Anisotropic three-photon Rabi model with a Kerr term: lowest level of a sector

A doublet (σz = ±1, σ₊ = σ₋† = |↑⟩⟨↓|) couples to an untruncated oscillator a. In units of a's quantum,
H = a†a + 0.25σz + 0.5a†²a² + 0.3(a³σ₊ + a†³σ₋) + 0.1(a†³σ₊ + a³σ₋).
Enclose the lowest energy E among the states that H connects to |0,↓⟩ (no quanta).

Bounds are rounded outwards (lower ones down, upper ones up). Gaps, misses and percentage errors come from the printed numbers.

a³σ₊ annihilates |0,↓⟩, and a†³σ₊ and a†³σ₋ alternately generate |0,↓⟩, |3,↑⟩, |6,↓⟩, |9,↑⟩, |12,↓⟩, …. In this chain d(n) = ⟨n|H|n⟩ and β(n) = ⟨n−1|H|n⟩², counting sites from 0.
|6j,↓⟩: d(2j) = 6j − 0.25 + 0.5(6j)(6j−1) = 18j² + 3j − 0.25, β(2j) = 0.09(6j)(6j−1)(6j−2).
|6j+3,↑⟩: d(2j+1) = (6j+3) + 0.25 + 0.5(6j+3)(6j+2) = 18j² + 21j + 6.25, β(2j+1) = 0.01(6j+3)(6j+2)(6j+1).
Thus d = −0.25, 6.25, 20.75, 45.25, 77.75, 120.25, 170.75, 231.25, … and β = 0, 0.06, 10.8, 5.04, 118.8, 27.3, 440.64, 79.8, ….

For any weight q > 0, a link can lower the energy by at most qψ(n)² + (β/q)ψ(n−1)², by a completed square. So H ≥ diag R, with R(n) = d(n) − q(n) − β(n+1)/q(n+1) and q(0) = 0. The weights q(2j) = 0.5(6j)(6j−1) and q(2j+1) = 0.5(6j+3)(6j+2) give
R(2j) = 18j² + 3j − 0.25 − 0.5(6j)(6j−1) − 0.02(6j+1) = 5.88j − 0.27,
R(2j+1) = 18j² + 21j + 6.25 − 0.5(6j+3)(6j+2) − 0.18(6j+4) = 4.92j + 2.53.
So R = −0.27, 2.53, 5.61, 7.45, 11.49, … and E ≥ R(0) = −0.27.

Now keep sites 0 to 3 exact. Beyond site 3, R(n) ≥ R(4) = 11.49 ≥ x = −0.2602, so there the pivots of H − x, eliminated inwards by p(n) = d(n) − x − β(n+1)/p(n+1), are at least q(n). From q(4) = 66, rounding down:
p(3): 45.5102 − 118.8/66 → 43.7102
p(2): 21.0102 − 5.04/43.7102 → 20.8948
p(1): 6.5102 − 10.8/20.8948 → 5.9933
p(0): 0.0102 − 0.06/5.9933 → 0.0001
All are positive, so E ≥ −0.2602. The state ψ = (200, −8, 1) has Σψ² = 40065 and Σdψ² = −10000 + 400 + 20.75 = −9579.25, and the links subtract 2(1600√0.06 + 8√10.8) ≥ 836.4, so ⟨H⟩ ≤ (−9579.25 − 836.4)/40065 ≤ −0.2599.

The coupling lowers the level by S = d(0) − E ≈ 0.0100. Each row is a separate certificate, whose pivots keep more digits than the worked ones.
last site kept | lower (pivots) | upper (chain cut there) | gap/S | time
1 | −0.2604 | −0.2592 | 0.12 | 4 ms
2 | −0.2600125 | −0.2600067 | 5.8e-4 | 4 ms
3 | −0.26001146 | −0.26001126 | 2.0e-5 | 4 ms
4 | −0.2600114269 | −0.2600114262 | 7.0e-8 | 4 ms

The bound −0.27 misses by 100% of S, of which 49% is ⟨R⟩ − R(0) and 51% the dropped squares. Uncertified, ⟨a†a⟩ ≈ 0.00525 and ⟨σz⟩ ≈ −0.997.

Second-order perturbation theory about site 0 gives −0.25 − 0.06/6.5 ≈ −0.259231, which is too high by 7.8% of S. Fourth order adds (0.06/6.5²)(0.06/6.5 − 10.8/21) ≈ −0.000717, and the sum, −0.259948, is too high by 0.63% of S. Without the odd links (rotating-wave approximation) the lowest level is the unpaired |0,↓⟩, at −0.25, which is too high by 100% of S.

With the couplings scaled by λ, new round weights, and the miss and S taken from each row's upper bound:
λ | bound from the least R | E | its miss/S
0.25 | −0.251250 | [−0.250580, −0.250579] | 116%
0.5 | −0.25500 | [−0.25236, −0.25235] | 113%
1.5 | −0.2950 | [−0.2753, −0.2752] | 79%
2 | −0.3300 | [−0.3040, −0.3039] | 48%
3 | −0.980 | [−0.536, −0.535] | 156%